The 5fπ level of Be³⁺ beside an antiproton at R = 5 bohr

An electron in ℝ³ has H = −½Δ − 4/r_A + 1/r_B in atomic units, with A and B fixed 5 apart. In ξ = (r_A+r_B)/5 and η = (r_B−r_A)/5, 5fπ has axial angular momentum m = 1, one node in ξ and 2 nodes in η. We enclose the 5fπ eigenvalue E.

Bounds are rounded outwards (lower ones down, upper ones up). Gaps and percentages come from the printed numbers, unless stated otherwise.

At R = 0 the level is the 5f state of charge 3, at −9/50. At large R, 5fπ becomes A's n = 5 parabolic state with n₁ = 1, n₂ = 2, at −8/25.

With E = −(2/25)p², 2r_Ar_B(H−E) splits into
X = −∂(ξ²−1)∂ + 1/(ξ²−1) + p²(ξ²−1) − 15ξ on ξ > 1 and Y = −∂(1−η²)∂ + 1/(1−η²) + p²(1−η²) − 25η on |η| < 1.
Let α be X's second eigenvalue, and β Y's third. Both grow with p, and they cancel at the p of 5fπ. So any p and λ with α ≥ λ ≥ −β prove E ≥ −(2/25)p², and the reverse inequalities prove the reverse.

For a lower bound take p = 1.52 and λ = −14.1, and put ν = 15/2p = 375/76 and x = 3.04(ξ−1). Expand in Laguerre functions, f = √x e^(−x/2) Σ cₖLₖ⁽¹⁾(x), whose squared norms go as the binomials C(k+1,1). X is the diagonal 6.08(k+1) − ν(ν−1) − 15, plus D†D with D = x d/dx + x/2 − 299/76, minus 1.52/(x+6.08). D†D is a sum of squares that link neighbouring k. The last term is −1/4 plus more squares, since f²x/(x+6.08) is the minimum of (f−d)² + xd²/6.08 over a second series d with coefficients dₖ. Dropping the squares that reach k ≥ 4 can only lower X + 14.1. It leaves a diagonal tail ≥ 9.83 and this form, exact in the proof and rounded here:
−14.48c₀² − 16.80c₁² − 6.967c₂² + 15.03c₃² + (3.434c₀ + 2c₁)² + 2(2.434c₁ + 3c₂)² + 3(1.434c₂ + 4c₃)² + 0.25(c₀ − d₀)² + 0.5(c₁ − d₁)² + 0.75(c₂ − d₂)² + (c₃ − d₃)² + 0.08224(d₀ − d₁)² + 0.2467(d₁ − d₂)² + 0.4934(d₂ − d₃)².
Gaussian elimination, here and below on the exact form, gives the pivots 0.332 (d₀), −2.63 (c₀), 0.810 (d₁), 17.0 (c₁), 1.41 (d₂), 5.15 (c₂), 1.31 (d₃), 6.39 (c₃). Each negative one counts an eigenvalue under λ, and with one negative pivot, α ≥ −14.1.

On series Σ (2l+1)uₗPₗ⁽¹⁾(η) of associated Legendre functions, Y − 14.1 has the form Σ C(l+1,2)[(2l+1)(l²+l−39.1)uₗ² + 25(l+2)(uₗ−uₗ₊₁)² + 2.3104(l+2)(l+3)(uₗ−uₗ₊₂)²/(2l+3)]. Dropping the squares that reach l ≥ 9 leaves a tail ≥ 50.9 and this symmetric 8×8 band matrix:
l | diagonal | to l+1 | to l+2 | pivot
1 | −30.76 | −75 | −5.545 | −30.8
2 | −101.7 | −300 | −19.80 | 81.2
3 | −36.45 | −750 | −46.21 | −1046
4 | 639.0 | −1500 | −88.22 | 1277
5 | 2819 | −2625 | −149.3 | 1143
6 | 7938 | −4200 | −232.9 | 1428
7 | 17747 | −6300 | – | 3195
8 | 26668 | – | – | 11103
With 2 negative pivots, β ≥ 14.1 and E ≥ −(2/25)(1.52)² ≥ −0.1849.

For an upper bound keep every square, but set the coefficients with k ≥ 4 or l ≥ 9 to zero, which can only raise α and β. At p = 1.51, λ = −14.2 and ν = 750/151, X + 14.2 gives
−14.71c₀² − 17.35c₁² − 7.899c₂² + 13.63c₃² + (3.467c₀ + 2c₁)² + 2(2.467c₁ + 3c₂)² + 3(1.467c₂ + 4c₃)² + 4(0.4669c₃)² + 0.25(c₀ − d₀)² + 0.5(c₁ − d₁)² + 0.75(c₂ − d₂)² + (c₃ − d₃)² + 0.08278(d₀ − d₁)² + 0.2483(d₁ − d₂)² + 0.4967(d₂ − d₃)² + 0.8278d₃²,
with pivots 0.333 (d₀), −2.63 (c₀), 0.812 (d₁), 17.1 (c₁), 1.42 (d₂), 4.23 (c₂), 2.14 (d₃), −9.84 (c₃), so α < −14.2. Y − 14.2 gives Σ C(l+1,2)[(2l+1)(l²+l−39.2)uₗ² + 25(l+2)(uₗ−uₗ₊₁)² + 2.2801(l+2)(l+3)(uₗ−uₗ₊₂)²/(2l+3)]:
l | diagonal | to l+1 | to l+2 | pivot
1 | −31.13 | −75 | −5.472 | −31.1
2 | −103.5 | −300 | −19.54 | 77.3
3 | −41.33 | −750 | −45.60 | −1105
4 | 628.6 | −1500 | −87.06 | 1236
5 | 2800 | −2625 | −147.3 | 1063
6 | 7906 | −4200 | −229.8 | 895
7 | 18041 | −6300 | – | −5388
8 | 36079 | – | – | 46391
With 3 negative pivots, β < 14.2 and E < −0.1824.

Keeping N Laguerre and L Legendre terms, and tuning p, gives these bounds on E. The spreads are the distances between the two bounds on α, and on β, at the true p.
N | L | α spread | β spread | lower | upper | gap/(−E) | time
0 | 0 | – | – | −1.15 | none | – | 7 ms
3 | 4 | 0.6 | 14 | −0.330 | −0.133 | 107% | 10 ms
3 | 6 | 0.6 | 2 | −0.203 | −0.175 | 15% | 10 ms
4 | 8 | 0.006 | 0.01 | −0.18405 | −0.18383 | 0.12% | 10 ms
5 | 10 | 4×10⁻⁵ | 2×10⁻⁵ | −0.18388693 | −0.18388630 | 0.00034% | 10 ms
6 | 12 | 1×10⁻⁶ | 8×10⁻⁹ | −0.183886577 | −0.183886563 | 7.6×10⁻⁶% | 10 ms
The first row, with no squares, solves 8p + 7.5/p − 56.25/p² = 28.25. With long cuts but one whole group of squares omitted, the bound is −0.747 without 25(1−η) (306% too low), −0.251 without D†D (36% too low), −0.204 without p²(1−η²) (11% too low) and −0.18476 without the differences of the dₖ (0.47% too low).

Uncertified, the eigenfunctions of X and Y for 5fπ have ⟨ξ⟩ = 2.538, ⟨ξ²⟩ = 8.455, ⟨η⟩ = 0.141 and ⟨η²⟩ = 0.279. So ⟨1/r_A⟩ = (2/5)(2.538 + 0.141)/(8.455 − 0.279) = 0.131, ⟨1/r_B⟩ = (2/5)(2.538 − 0.141)/(8.455 − 0.279) = 0.117. Their unrounded values give ⟨−½Δ⟩ = 0.223 and, by the virial theorem, dE/dR = −0.0078.

Changing the number of ξ nodes from 1, cuts that reach a gap of 0.01% before rounding give:
level | ξ, η nodes | p | N | L | E
4fπ | 0, 2 | 1.9 | 4 | 9 | [−0.28712, −0.28709]
5fπ | 1, 2 | 1.5 | 5 | 9 | [−0.18390, −0.18388]
6fπ | 2, 2 | 1.3 | 6 | 9 | [−0.12751, −0.12750]
7fπ | 3, 2 | 1.1 | 9 | 9 | [−0.093510, −0.093508]
8fπ | 4, 2 | 0.95 | 15 | 9 | [−0.071472, −0.071471]
Written as −9/(2(n−δ)²), their midpoints have the quantum defects δ ≈ 0.041, 0.053, 0.059, 0.063 and 0.065.